At which order in the interaction does each density-matrix bound fail? Thioacetone (C₃H₆S), (10e, 9o)

The model geometry is C2v, with these bond lengths in Å: C1–C2, C2–C3 1.49; C2–S 1.62; C1–H1, C1–H3, C3–H5, C3–H6 1.09; C1–H2, C3–H4 1.09. Angles: C3–C2–C1 117°, H2–C1–C2 111°, H1–C1–C2 110°. Dihedrals: H1–C1–C2–C3 −59°, C3–C2–C1–H2 180°, S–C2–C1–H2 0°. H is the Coulomb Hamiltonian of 10 electrons in the 9 active orbitals of a ¹A₁ CASSCF/def2-SVP solution, with 15 inner orbitals (7 a₁, 1 a₂, 2 b₁, 5 b₂) kept full. The orbitals listed are the canonical Hartree–Fock orbitals of this H. This finite model is defined by its integrals in double precision, and its lower bounds say nothing about the continuum.

Orbitals (C2v labels; main atomic weights):
1 (a₁): σ(C2–S); S 3s 37%, C2 2s 36%
2 (a₁): σ(C–C, C–S); S 3s 32%, C1/C3 2p 26%, C2 2p 22%
3 (b₂): σ(C–C); C2 2p 49%, C1/C3 2p 42%
4 (a₁): σ(C2–S); S 3p 48%, C2 2p 25%
5 (b₁): π(C2–S); S 3p 63%, C2 2p 35%
6 (b₁): π*(C2–S); C2 2p 60%, S 3p 35%
7 (a₁): σ*(C2–S); S 3p 39%, C2 2s 31%
8 (a₁): σ*(C–C); C1/C3 2p 32%, C2 2p 28%, C2 2s 16%
9 (b₂): σ*(C–C); C2 2p 43%, C1/C3 2p 34%

The determinant Φ with occupations |222220000⟩ lies at −514.3977 hartree. E is H's lowest singlet eigenvalue, in millihartree (mEh) from there, and −E will be called the correlation energy. Now let F be Φ's Fock operator and H(λ) = F + λ(H − F), with integrals again in double precision. E(λ) is its lowest singlet eigenvalue minus ⟨Φ|H(λ)|Φ⟩. How do the lower bounds on E(λ)/λ² depend on λ?

Energy bounds are rounded outwards (lower ones down, upper ones up). The gaps and percentages that follow come from the printed numbers.

⟨H⟩ is linear in the one- and two-electron density matrices (the moments), so its minimum under conditions that every state obeys is a lower bound, here certified in interval arithmetic. The minimizing moments are called the optimum. With annihilators a, occupations n = a†a and their total N, ⟨B†B⟩ ≥ 0 for any linear combination B of monomials aa (D), a†a† (Q) or a†a (G). For aaa (T1) or a†aa (T2), the three-electron terms cancel in ⟨B†B + BB†⟩ ≥ 0. The moments are spin-invariant, and obey the sum rules ⟨X(N − 10)⟩ = ⟨XS_z⟩ = 0 for X = 1 or a†a.

The orbital energies are −1038, −785, −616, −518, −401, 156, 524, 722, 792 mEh. As λ → 0, E/λ² tends to the MP2 energy. In it, moving electrons i,j → a,b gives −c(x² + y² − xy)/Δ, with the repulsion integrals x = (i,a|j,b) and y = (i,b|j,a), the rise Δ in orbital energies, and c = 1, 2 or 4 orderings of the indices. The largest terms are:
5,5 → 6,6: (5,6|5,6) = 121, so −121²/1114 = −13.1
4,5 → 6,7: (4,6|5,7) = 1 and (4,7|5,6) = 72, so −4×(1² + 72² − 1×72)/1599 = −12.8
2,3 → 8,9: (2,8|3,9) = 74 and (2,9|3,8) = 37, so −4×(74² + 37² − 74×37)/2915 = −5.6
1,5 → 6,7: (1,6|5,7) = 25 and (1,7|5,6) = 63, so −4×(25² + 63² − 25×63)/2119 = −5.7
3,3 → 9,9: (3,9|3,9) = 121, so −121²/2816 = −5.2
3,5 → 6,9: (3,6|5,9) = 7 and (3,9|5,6) = 48, so −4×(7² + 48² − 7×48)/1965 = −4.1
4,4 → 7,7: (4,7|4,7) = 83, so −83²/2084 = −3.3
From unrounded integrals, all terms add up to −84.14 (uncertified).

Bounds on E/λ², from above by the numerically exact full-CI state Ψ, with each gap as a share of that correlation energy. Pauli caps each spin orbital at one electron, and – was not solved.
λ | weight of Φ | upper | D+Pauli | DQ | DG | DQG | DQG+T1 | DQG+T1+T2
1/32 | 0.99996 | −84.41 | −89521 (105955%) | −453 (437%) | −97.64 (16%) | −92.33 (9.4%) | −86.81 (2.8%) | –
1/16 | 0.99983 | −84.70 | −45617 (53757%) | −454 (436%) | −98.08 (16%) | −92.71 (9.5%) | −87.11 (2.8%) | –
1/8 | 0.9993 | −85.3247 | −23768 (27756%) | −457 (436%) | −99.02 (16%) | −93.52 (9.6%) | −87.75 (2.8%) | −85.3264 (0.0020%)
1/4 | 0.9971 | −86.6981 | −12924 (14807%) | −465 (436%) | −101.16 (17%) | −95.37 (10%) | −89.22 (2.9%) | −86.7074 (0.011%)
1/2 | 0.9871 | −90.0973 | −7479 (8201%) | −488 (442%) | −106.58 (18%) | −100.06 (11%) | −93.01 (3.2%) | −90.1532 (0.062%)
1 | 0.929 | −100.711 | −4568 (4436%) | −588 (484%) | −124.1 (23%) | −114.79 (14%) | −105.54 (4.8%) | −101.106 (0.39%)
2 | 0.230 | −170.76 | −2880 (1587%) | −1186 (595%) | −220.6 (29%) | −192.8 (13%) | −183.28 (7.3%) | −173.74 (1.7%)
−1/2 | 0.9897 | −81.0568 | −12580 (15420%) | −450 (455%) | −93.00 (15%) | −88.48 (9.2%) | −83.78 (3.4%) | −81.0920 (0.043%)
−1 | 0.957 | −80.620 | −7034 (8625%) | −595 (638%) | −93.09 (15%) | −88.92 (10%) | −84.72 (5.1%) | −80.859 (0.30%)
seconds at λ = 1 | – | – | 0.3 | 0.4 | 0.6 | 0.7 | 1.6 | 10

If a gap in E goes as λᵖ, then doubling λ multiplies the gap in E/λ² by 2ᵖ⁻².
conditions | λ | p
D+Pauli | 1/32 to 1/16 | 2 + log₂(45532.3/89436.59) = 1.0
DQ | 1/32 to 1/16 | 2 + log₂(369.3/368.59) = 2.0
DG | 1/32 to 1/16 | 2 + log₂(13.38/13.23) = 2.0
DQG | 1/32 to 1/16 | 2 + log₂(8.01/7.92) = 2.0
DQG+T1 | 1/32 to 1/16 | 2 + log₂(2.41/2.40) = 2.0
DQG+T1+T2 | 1/8 to 1/4 | 2 + log₂(0.0093/0.0017) = 4.5
To judge by these couplings: D+Pauli fails already at first order; DQ, DG, DQG and DQG+T1 get the second-order (MP2) term wrong; DQG+T1+T2 has an error that falls much faster than λ².

An eigenvalue is the least value of a condition's mean square over B with coefficients of norm 1. These are uncertified, like the moments below (– if above −10⁻⁵).
λ | 1/8 | 1/4 | 1/2 | 1 | 2 | −1/2 | −1
G at the DQ optimum | −0.032 | −0.13 | −0.45 | −1.5 | −2.9 | −0.34 | −1.4
T1 at the DQG optimum | −0.00006 | −0.00024 | −0.0011 | −0.0069 | −0.056 | −0.00066 | −0.0022
T2 at the DQG optimum | −0.00011 | −0.00045 | −0.0020 | −0.011 | −0.092 | −0.0012 | −0.0042

At λ = 1/4, the DQ optimum violates G, for example on orbitals 6 [π*(C2–S)] and 7 [σ*(C2–S)]. Take B₁ = a†₇↑a₆↓ and B₂ = a†₆↑a₇↓.
rounded mean of | Ψ | DQ
B₁†B₁ = n₆↓(1−n₇↑) = n₆↓ − n₆↓n₇↑ | 0.0012 | −0.0005
B₂†B₂ = (1−n₆↑)n₇↓ = n₇↓ − n₆↑n₇↓ | 0.0005 | −0.0007
B₁†B₂ = a†₆↓a₇↑a†₆↑a₇↓ = −a†₆↑a†₆↓a₇↓a₇↑ | −0.0002 | −0.0022
The last column's −0.0007 for B₂ is already impossible, and the cross term makes it worse. For B = B₁ + B₂, ⟨B†B⟩ = −0.0005 − 0.0007 − 2×0.0022 = −0.0056, against 0.0013 in Ψ.

At λ = 1/4, the DQG optimum violates T1, for example on orbitals 1 [σ(C2–S)], 5 [π(C2–S)], 6 [π*(C2–S)], 7 [σ*(C2–S)] and 9 [σ*(C–C)]. Take B₁ = a₉↓a₇↑a₅↑ and B₂ = a₉↓a₆↑a₁↑ (braces are anticommutators).
rounded mean of | Ψ | DQG
{B₁†, B₁} = n₅↑n₇↑n₉↓ + (1−n₅↑)(1−n₇↑)(1−n₉↓) = 1 − n₅↑ − n₇↑ − n₉↓ + n₅↑n₇↑ + n₅↑n₉↓ + n₇↑n₉↓ | 0.00120 | 0.00135
{B₂†, B₂} = n₁↑n₆↑n₉↓ + (1−n₁↑)(1−n₆↑)(1−n₉↓) | 0.00020 | 0.00005
{B₁†, B₂} = [n₉↓ + (1−n₉↓)]a†₅↑a†₇↑a₆↑a₁↑ = a†₅↑a†₇↑a₆↑a₁↑ | −0.00040 | −0.00040
In the last column the cross term's size exceeds the Cauchy–Schwarz limit √(0.00135×0.00005) = 0.00026. For B = B₁ + 3B₂, ⟨B†B + BB†⟩ = 0.00135 + 9×0.00005 − 6×0.00040 = −0.00060, against 0.00060 in Ψ.

At λ = 1/4, the DQG optimum violates T2, for example on orbitals 1 [σ(C2–S)], 3 [σ(C–C)], 5 [π(C2–S)], 6 [π*(C2–S)] and 7 [σ*(C2–S)]. Take B₁ = a†₃↑a₇↑a₅↑ and B₂ = a†₃↑a₆↑a₁↑.
rounded mean of | Ψ | DQG
{B₁†, B₁} = (1−n₃↑)n₅↑n₇↑ + n₃↑(1−n₅↑)(1−n₇↑) = n₃↑ − n₃↑n₅↑ − n₃↑n₇↑ + n₅↑n₇↑ | 0.00121 | 0.00127
{B₂†, B₂} = n₁↑(1−n₃↑)n₆↑ + (1−n₁↑)n₃↑(1−n₆↑) | 0.00022 | 0.00007
{B₁†, B₂} = [(1−n₃↑) + n₃↑]a†₅↑a†₇↑a₆↑a₁↑ = a†₅↑a†₇↑a₆↑a₁↑ | −0.00040 | −0.00040
In the last column the cross term's size exceeds the Cauchy–Schwarz limit √(0.00127×0.00007) = 0.00030. For B = B₁ + 3B₂, ⟨B†B + BB†⟩ = 0.00127 + 9×0.00007 − 6×0.00040 = −0.00050, against 0.00079 in Ψ.

At λ = 2, the DQ optimum violates G, for example on orbitals 5 [π(C2–S)] and 6 [π*(C2–S)]. For B = a†₆↑a₅↑, B†B = n₅↑(1−n₆↑) = n₅↑ − n₅↑n₆↑ has the mean 0.412 in Ψ, but −0.673 in that optimum.

At λ = −1, the DG optimum violates Q, for example on orbitals 2 [σ(C–C, C–S)], 5 [π(C2–S)] and 6 [π*(C2–S)]. Take B₁ = a†₆↑a†₆↓, B₂ = a†₅↑a†₅↓ and B₃ = a†₂↑a†₂↓.
rounded mean of | Ψ | DG
B₁†B₁ = (1−n₆↑)(1−n₆↓) = 1 − n₆↑ − n₆↓ + n₆↑n₆↓ | 0.9697 | 0.9693
B₂†B₂ = (1−n₅↑)(1−n₅↓) = 1 − n₅↑ − n₅↓ + n₅↑n₅↓ | 0.0097 | 0.0110
B₃†B₃ = (1−n₂↑)(1−n₂↓) = 1 − n₂↑ − n₂↓ + n₂↑n₂↓ | 0.0011 | 0.0028
B₁†B₂ = a₆↓a₆↑a†₅↑a†₅↓ = a†₅↑a†₅↓a₆↓a₆↑ | 0.0943 | 0.1025
B₁†B₃ = a₆↓a₆↑a†₂↑a†₂↓ = a†₂↑a†₂↓a₆↓a₆↑ | 0.0187 | 0.0379
B₂†B₃ = a₅↓a₅↑a†₂↑a†₂↓ = a†₂↑a†₂↓a₅↓a₅↑ | 0.0021 | 0.0006
For B = B₁ − 6B₂ − 5B₃, the last column gives ⟨B†B⟩ = 0.9693 + 36×0.0110 + 25×0.0028 − 12×0.1025 − 10×0.0379 + 60×0.0006 = −0.1377, against 0.1538 in Ψ.

The DQ gap is 21 times the DG gap with repulsion (λ = 1), and 41 times it with attraction (λ = −1).